Enclosing the natural occupation numbers of quartet NaSi

NaSi has a bond of 2.71 Å, with z pointing from Na to Si. Ĥ is the Coulomb Hamiltonian of 5 electrons (20 more are frozen) in 8 orbitals: 7σ² 8σ¹ 3π² of Hartree–Fock (ROHF) in cc-pVTZ, and the 4 virtual combinations closest to the ANO-RCC-MB space. Its rounded integrals define a finite-basis problem, not the continuum one. Energies are in mEh, with totals counted from E(ROHF) = −450.747 Eh. The spin-averaged Fock levels are 7σ −478 (83% on Si), 8σ −79 (86% on Si), 3π −54 (91% on Si), 9σ 9 (93% on Na), 4π 72 (91% on Na) and 10σ 154 (75% on Na). Percentages are uncertified weights of orbitals on atoms and, below, of vectors in excitations i → a of the ROHF determinant (only the largest are listed).

ψ is the lowest of 144 ⁴A₂ states (in C₂v), and n₁ ≥ … ≥ n₈ are the eigenvalues of its spin-summed one-electron density matrix. Given sharp floors L under its energy and β under the next level, bound them from the energies E and occupations of trial states φ: Ritz vectors in the Hartree–Fock determinant's Krylov spaces. Bounds are rounded outwards. Widths are taken from the printed bounds; other table entries, intermediate steps and diagnostics use unrounded values.

As an exception, sums of occupations come from their rounded bounds. The margin (±) from Weyl's inequality is rounded up.

The second ⁴A₂ level (83% 8σ → 9σ), rounded down, is β = 84. A verified Cholesky factorization of Ĥ − β plus a rank-one term proves that only ψ lies below it (this step needs the whole matrix, and is not timed below). A converged Temple bound gives L ≈ −9.247. By Eckart, the angle between φ and ψ has sin²θ ≤ (E − L)/(β − L). Half of any orbital's occupation is a probability, sin²α, and no measurement separates two states by more than their angle, so α moves by at most θ. By min–max this holds for each n_k.

Krylov 4 lies 0.42139 above L, so θ ≤ arcsin √(0.42139/93.247) ≈ 0.06728. Its n₅ = 0.0129 has α = 0.0803, so ψ's lies between 2 sin²(0.0803 − θ) and 2 sin²(0.0803 + θ), in [0.0003, 0.0433]. Its n₁ = 1.9818 has α = 1.4751, so ψ's lies between 2 sin²(1.4751 − θ) and 2 sin²(1.4751 + θ), in [1.947, 1.999]. Weyl's inequality with the trace distance gives only n₅ = 0.0129 ± 0.135, which does not even prove it positive. The last column divides by the uncertified true n₅ = 0.0143.
φ | dimension | ms to find φ | E − L | θ ≤ | true θ (uncertified) | n₁ of φ | of ψ | n₅ of φ | of ψ | width/n₅
ROHF | 1 | <0.1 | 9.25 | 0.321 | 0.16 | 2 | [1.801, 2] | 0 | [0, 0.199] | 14
Krylov 2 | 2 | 0.1 | 1.89 | 0.143 | 0.095 | 1.9853 | [1.897, 2] | 0.0089 | [0, 0.087] | 6.1
Krylov 4 | 4 | 0.2 | 0.421 | 0.0673 | 0.054 | 1.9818 | [1.947, 1.999] | 0.0129 | [0.0003, 0.0433] | 3.0
Krylov 6 | 6 | 0.3 | 0.128 | 0.0371 | 0.029 | 1.9819 | [1.965, 1.994] | 0.0138 | [0.004, 0.029] | 1.7
Krylov 8 | 8 | 0.3 | 0.0201 | 0.0147 | 0.011 | 1.9815 | [1.975, 1.987] | 0.0142 | [0.0097, 0.0196] | 0.69
Krylov 12 | 12 | 0.5 | 0.00140 | 0.00389 | 0.0028 | 1.9815 | [1.9799, 1.9830] | 0.0142 | [0.0129, 0.0156] | 0.19
Krylov 16 | 16 | 0.6 | 5.02×10⁻⁵ | 0.000734 | 0.00050 | 1.9815 | [1.98117, 1.98174] | 0.0143 | [0.01401, 0.01451] | 0.035

With Krylov 16's θ ≤ 0.000734:
occupation | φ's natural orbital | in φ | α | in ψ
n₁ | 100% 7σ | 1.98146 | 1.47436 | [1.98117, 1.98174]
n₂, n₃ | 100% 3π | 0.99579 | 0.78329 | [0.9943, 0.9973]
n₄ | 100% 8σ | 0.99555 | 0.78317 | [0.9940, 0.9971]
n₅ | 55% 10σ | 0.01426 | 0.08453 | [0.01401, 0.01451]
n₆, n₇ | 100% 4π | 0.00762 | 0.06176 | [0.00743, 0.00781]
n₈ | 55% 9σ | 0.00192 | 0.03099 | [0.00183, 0.00202]

The weak occupations, from n₅ on, add up to [0.0307, 0.0322], while 5 less the others gives [0.0265, 0.0363]. Between 0.02 and 1.98, a common rule for choosing active orbitals, lie n₂ to n₄, and provably no others. Lowering L by 0.1 would widen n₅ to [0.005, 0.028], by 1 to [0, 0.070] and by 10 to [0, 0.305].

Varying Na–Si, with new orbitals, Krylov 16 gives:
Na–Si | E − L | β − L | θ ≤ | n₁ of φ | of ψ | n₅ of φ | of ψ
2.71 Å | 5.02×10⁻⁵ | 93 | 0.000734 | 1.9815 (7σ) | [1.98117, 1.98174] | 0.0143 (10σ) | [0.01401, 0.01451]
3.20 Å | 0.000213 | 74 | 0.00170 | 1.9788 (7σ) | [1.9781, 1.9796] | 0.0211 (10σ) | [0.0204, 0.0219]
3.70 Å | 7.61×10⁻⁵ | 56 | 0.00117 | 1.9742 (7σ) | [1.9736, 1.9747] | 0.0316 (10σ) | [0.0310, 0.0323]
4.30 Å | 0.000547 | 50 | 0.00332 | 1.9669 (7σ) | [1.9652, 1.9686] | 0.0399 (10σ) | [0.0381, 0.0419]

So n₅ rises at each step from 2.71 Å to 4.30 Å.